A particle in a floor plan of seven rectangles

A B ·
C D E
F G ·

The columns are 4, 1 and 4 wide, and the rows, from the top, 3, 1 and 1 high. Bound the lowest eigenvalue λ of the continuum −∇² in the lettered region, with ψ = 0 on its walls. Where is the coarse lower bound's slack?

Bounds are rounded outwards (lower ones down, upper ones up). Gaps come from the printed bounds.

Enlarging the region lowers λ, so the enclosing 9×5 box gives λ ≥ π²(1/81 + 1/25) ≥ 0.5166. Rounding it into a disc of the same area 29 also lowers it (Faber–Krahn), so λ ≥ 2.4048²π/29 ≥ 0.6264. Along a wall-to-wall chord of length ℓ, the kinetic energy is at least π²/ℓ² per unit probability. Summed over the axis-parallel chords through a point, 1/ℓ² is 1/81 + 1/25 = 106/2025 in C and D; 1/25 + 1/25 = 2/25 in A, B, F and G; 1/81 + 1 = 82/81 in E. So λ ≥ 106π²/2025 ≥ 0.5166.

The inscribed 5×5 rectangle ABCDFG gives λ ≤ 2π²/25 ≤ 0.7896. A better trial state mixes the normalized ground states of two rectangles, each extended by zero: u₁ on ABCDFG (5×5, level 0.7896) and u₂ on CDE (9×1, level 9.992). Where they overlap, (∫uᵢuⱼ, ∫∇uᵢ·∇uⱼ) is (0.308, 0.160) for u₁u₂. These are rounded to the safe side, and ψ = 100u₁ + u₂ has ∫ψ² ≥ 10062.6 and ∫|∇ψ|² ≤ 7937.992, so λ ≤ 0.7889.

Hersch's method gives each shared edge its own number p, and adds p∫ψ² over that edge to the energy on one side and −p∫ψ² on the other, which changes nothing in total. Each rectangle then separates into intervals with these Robin coefficients at their ends (∞ at walls), and λ is at least the lowest rectangle's level. The table gives each interval's two coefficients and its ground state, with rounded constants and coordinates measured within the rectangle, and adds up the exact levels, each rounded down.

rectangle | x ends: ground state | y ends: ground state | level ≥
A | (∞, 0.826): sin(0.624x) | (0.195, ∞): sin(0.624(3−y)) | 0.3890 + 0.3899 = 0.7789
B | (−0.826, ∞): sin(0.710(1−x)) | (0.004, ∞): sin(0.526(3−y)) | 0.5041 + 0.2768 = 0.7809
C | (∞, 0.739): sin(0.612x) | (0.858, −0.195): cos(0.636y − 0.93) | 0.3750 + 0.4039 = 0.7789
D | (−0.739, 3.015): sin(0.165(1−x) + 0.055) | (1.032, −0.004): cos(0.867y − 0.87) | 0.0272 + 0.7521 = 0.7793
E | (−3.015, ∞): sinh(3.01(4−x)) | (∞, ∞): sin(πy) | −9.0903 + 9.8696 = 0.7793
F | (∞, 0.689): sin(0.605x) | (∞, −0.858): sin(0.644y) | 0.3662 + 0.4140 = 0.7802
G | (−0.689, ∞): sin(0.936(1−x)) | (∞, −1.032): sinh(0.311y) | 0.8770 − 0.0967 = 0.7803

Hence λ ≥ 0.7789, set by A and C. Subdividing tightens this. Each row below uses the optimal p on its grid for the lower bound, and Rayleigh–Ritz with piecewise biquadratic functions for the upper one. Graded parts grow as 1:3:5:… from both ends.

parts per side | numbers p | functions | lower | upper | gap/upper | time
1 | 8 | 17 | 0.7791 | 0.7912 | 1.5% | 6 ms
2 equal | 44 | 89 | 0.7800 | 0.7848 | 0.61% | 10 ms
4 equal | 200 | 401 | 0.7812 | 0.7832 | 0.26% | 30 ms
8 equal | 848 | 1697 | 0.78198 | 0.78284 | 0.11% | 70 ms
8 graded | 848 | 1697 | 0.78237 | 0.78274 | 0.047% | 0.2 s
16 graded | 3488 | 6977 | 0.782602 | 0.782701 | 0.013% | 0.4 s

The certificate's 0.7789 closes 98% of the gap between Faber–Krahn's 0.6264 and the upper bound 0.782701.

With undivided rectangles, the best p makes all 7 levels equal, and their Lagrange multipliers act as probabilities. On the best trial state the 7 inequalities have a total slack of 0.782701 − 0.7791 ≈ 0.0036. The shares, uncertified, are:

rectangle | multiplier | trial probability | slack
A | 65.0% | 65.3% | 1.0%
C | 24.6% | 24.6% | 1.8%
F | 4.7% | 4.7% | 1.1%
B | 3.5% | 3.5% | 11.8%
D | 1.8% | 1.6% | 73.4%
G | 0.3% | 0.3% | 3.9%
E | 0.1% | <0.1% | 7.0%